Weighted clusters for the spin-1/2 Heisenberg model on a 1/4-depleted simple cubic lattice, J = (1, 1)

Spins 1/2 sit on an infinite simple cubic lattice with 1/4 of its sites removed. Its 3D cell has three sites (A1, A2, B), and A2(−1,0,0) is A2 shifted by (−1,0,0) cells. Each cell's six bonds form two symmetry classes:
class 1, J₁ = 1: A1–A2, A1–A2(−1,0,0), A1–A2(0,−1,0), A1–A2(−1,−1,0) (making sheets)
class 2, J₂ = 1: A1–B(0,0,1), A2–B (making three-site paths)
H = Σ J Sᵢ·Sⱼ counts each bond once, with ħ = 1. Bound the ground-state energy per site, e.

Bounds are rounded outwards (lower ones down, upper ones up). Unless stated otherwise, gaps and percentages come from the printed numbers.

Let c₁, c₂ be the means of ⟨S·S⟩ over each class. Then e = (4/3)c₁ + (2/3)c₂. Adding angular momenta shows 2c₂ ≥ −1 on a two-arm star (B, A2, A1(0,0,−1)) and 4c₁ + c₂ ≥ −7/4 on a five-arm star (A1, A2, A2(−1,0,0), A2(0,−1,0), B(0,0,1), A2(−1,−1,0)). Multiplying by 1/6 and 1/3 and summing gives e ≥ −0.7500.

Any state bounds e from above. These repeat a unit along the given cell vectors, perhaps with commuting or disjoint gates on top, so that interval arithmetic can evaluate them on the infinite lattice.
optimized unit | repeated by | e ≤
six unentangled spins | (1,1,2) (1,0,0) (0,1,0) | −0.5 + 10⁻⁶
six spins with 12 commuting gates exp(−iθSᶻSᶻ), one a bond, in local axes | (1,1,2) (1,0,0) (0,1,0) | −0.6288
one 12-site cluster | (1,1,0) (1,−1,0) (0,1,2) | −0.5883
one 12-site cluster joined by three 4-site gates | (1,1,0) (1,−1,0) (0,1,2) | −0.6309

For Anderson's cluster bound, spread one cell's total couplings, 4 for c₁ and 2 for c₂, over the matching terms in a cluster, to make an operator W. Averaged over its symmetry copies, ⟨W⟩ = 3e in the ground state, so e ≥ λ/3 for its lowest eigenvalue λ. The weights can be tuned, and other terms added with weights that cancel over equivalent places, since neither changes that average. These are six of 44 clusters tried with tuned weights, each the best trade-off of bound and simplicity in its size range, except V, picked as a weaker contrast:
I, A1 with four of its five neighbours: A1, A2(−1,−1,0), A2(−1,0,0), A2(0,−1,0), B(0,0,1)
II, A1 with its five neighbours and one further site: A1, B(0,0,1), A2(0,0,1), A2, A2(−1,0,0), A2(0,−1,0), A2(−1,−1,0)
III, B with its two neighbours and eight further sites: B, A2, A1(0,0,−1), A1, A1(1,0,0), A1(0,1,0), A2(0,0,−1), A1(1,1,0), A2(−1,0,−1), A2(0,−1,−1), A2(−1,−1,−1)
IV, a class-2 bond with its five neighbours and six further sites: A1, B(0,0,1), A2(−1,−1,0), A2, A2(−1,0,0), A2(0,−1,0), A2(0,0,1), A1(−1,0,0), A1(0,−1,0), A1(1,0,0), A1(0,1,0), B(−1,0,0), B(0,−1,0)
V, A1 with four of its five neighbours and eight further sites: A1, A2, A2(−1,0,0), A2(0,−1,0), A2(−1,−1,0), A1(1,0,0), A1(−1,0,0), A1(0,1,0), A1(0,−1,0), B, B(−1,0,0), B(0,−1,0), B(−1,−1,0)
VI, A1 with its five neighbours and nine further sites: A1, B(0,0,1), A2(0,0,1), A2, A2(−1,0,0), A2(0,−1,0), A2(−1,−1,0), A1(1,0,0), A1(−1,0,0), A1(0,1,0), A1(0,−1,0), B, B(−1,0,0), B(0,−1,0), B(−1,−1,0)

The table has certified lower bounds on e, with the number of free weights in brackets. The gap is from a row's best bound to the best trial state's energy, relative to that energy's magnitude, 0.6309.
cluster | sites | bonds by class | equal weights | tuned weights | added pair terms | added four-site terms | gap | seconds
I | 5 | 3+1 | −0.7621 | −0.7621 (1) | −0.7621 (2) | −0.7621 (3) | 21% | <0.1
II | 7 | 4+2 | −0.7806 | −0.7172 (1) | none free | none free | 14% | <0.1
III | 11 | 8+2 | −0.7016 | none free | none free | none free | 11% | <0.1
IV | 13 | 12+4 | −0.7813 | −0.7069 (5) | −0.6868 (15) | not run | 8.9% | 2
V | 13 | 12+4 | −0.7453 | −0.7427 (1) | −0.7150 (4) | −0.7144 (20) | 13% | 2
VI | 15 | 12+6 | −0.7382 | −0.6948 (3) | −0.6808 (8) | not run | 7.9% | 13
On VI, tuned weights close 40% of the gap from −0.7382 and added pair terms 13%. The 11 sites of III beat the 13 of V by 0.0128.

Number the sites of VI from 1 to 15. Each row's terms share its weight evenly.
for | terms | equal weight | mean in a ground state of that W | tuned weight
c₁ | 1–4, 1–5, 1–6, 1–7 | 4/3 | −0.291 | 3.2
c₁ | 4–8, 4–10, 5–9, 5–10, 6–8, 6–11, 7–9, 7–11 | 8/3 | −0.363 | 0.8
c₂ | 1–2 | 1/3 | −0.244 | 1.1
c₂ | 2–3 | 1/3 | −0.666 | 0.2
c₂ | 4–12, 5–13, 6–14, 7–15 | 4/3 | −0.417 | 0.7
Equal weights let c₂ be −0.666 on 2–3 but −0.244 on the equivalent 1–2. Tuning gives these two terms the weights 0.20 and 1.1, and both means become −0.414 in a mixture of the tuned W's lowest states. For total Sᶻ = 1/2, 3/2, 5/2, 7/2, 9/2, W's lowest levels are −2.0843, −2.0843, −2.0843, −1.8968, −1.6715, and no other sector goes below the least of them. With these rounded weights, interval Cholesky factorization proves W ≥ −2.0844, so e ≥ −0.6948.

That optimum still tells apart operators that the lattice makes equivalent. Added terms equalize the sets (a), (b) and (c) in turn, each the best of up to four tried, using four of the five further free weights.
set | added terms | mean just before its turn | weight
(a) | S·S on 1–12, 1–13, 1–14, 1–15 | 0.196 | −1.32
(a) | S·S on 2–4, 2–5, 2–6, 2–7 | 0.219 | 0.67
(a) | S·S on 8–12, 8–14, 9–13, 9–15, 10–12, 10–13, 11–14, 11–15 | 0.243 | 0.65
(b) | S·S on 1–8, 1–9, 1–10, 1–11 | 0.189 | −0.81
(b) | S·S on 4–5, 4–6, 5–7, 6–7 | 0.217 | 0.81
(c) | S·S on 4–7, 5–6 | 0.226 | −0.13
(c) | S·S on 8–10, 8–11, 9–10, 9–11 | 0.243 | 0.13
The five earlier weights are now 3.45, 0.55, 1.43, 0.22, 0.35. With this rounding, W ≥ −2.0435, so e ≥ −0.6812, a gain of 0.0136. With unrounded weights, the three steps bring 58%, 37% and 5% of the gain. The table's −0.6808 comes from a separate certificate, with all eight free weights tuned to seven decimals.

The best lower bound is the table's entry for VI with added pair terms, whose certificate isn't printed. So −0.6808 ≤ e ≤ −0.6309, which is 0.1309 to 0.1808 below the unentangled state's −0.5. Quantum Monte Carlo on 1152 sites at temperature 1/40 gives an uncertified −0.6442 ± 0.0001, 73% of the way from the lower bound to the upper.
uncertified mean | optimum of cluster VI | best trial state | difference × coefficient in e
c₁ | −0.3034 | −0.2818 | 0.0288
c₂ | −0.4145 | −0.3829 | 0.0211
The last column adds up to 0.0499, which is cluster VI's gap.

Reusing cluster III, without added terms, at other values of J₂ gives these bounds, beside its uncertified means:
J₂ | e ≥ | c₁ | c₂
0.25 | −0.5328 | −0.37 | −0.24
0.5 | −0.5796 | −0.36 | −0.32
0.75 | −0.6369 | −0.34 | −0.37
1.25 | −0.7712 | −0.31 | −0.43
1.5 | −0.8443 | −0.30 | −0.45
2 | −0.9966 | −0.28 | −0.47
Used as a trial state at another J₂, the original ground state has energy e + ((2/3)c₂)(J₂ − 1), which can't be below that row's bound. Since e ≤ −0.6309, J₂ = 2 gives c₂ ≥ (−0.9966 + 0.6309)/(2/3) ≥ −0.549 and J₂ = 0.25 gives c₂ ≤ (−0.5328 + 0.6309)/(−0.5) ≤ −0.196.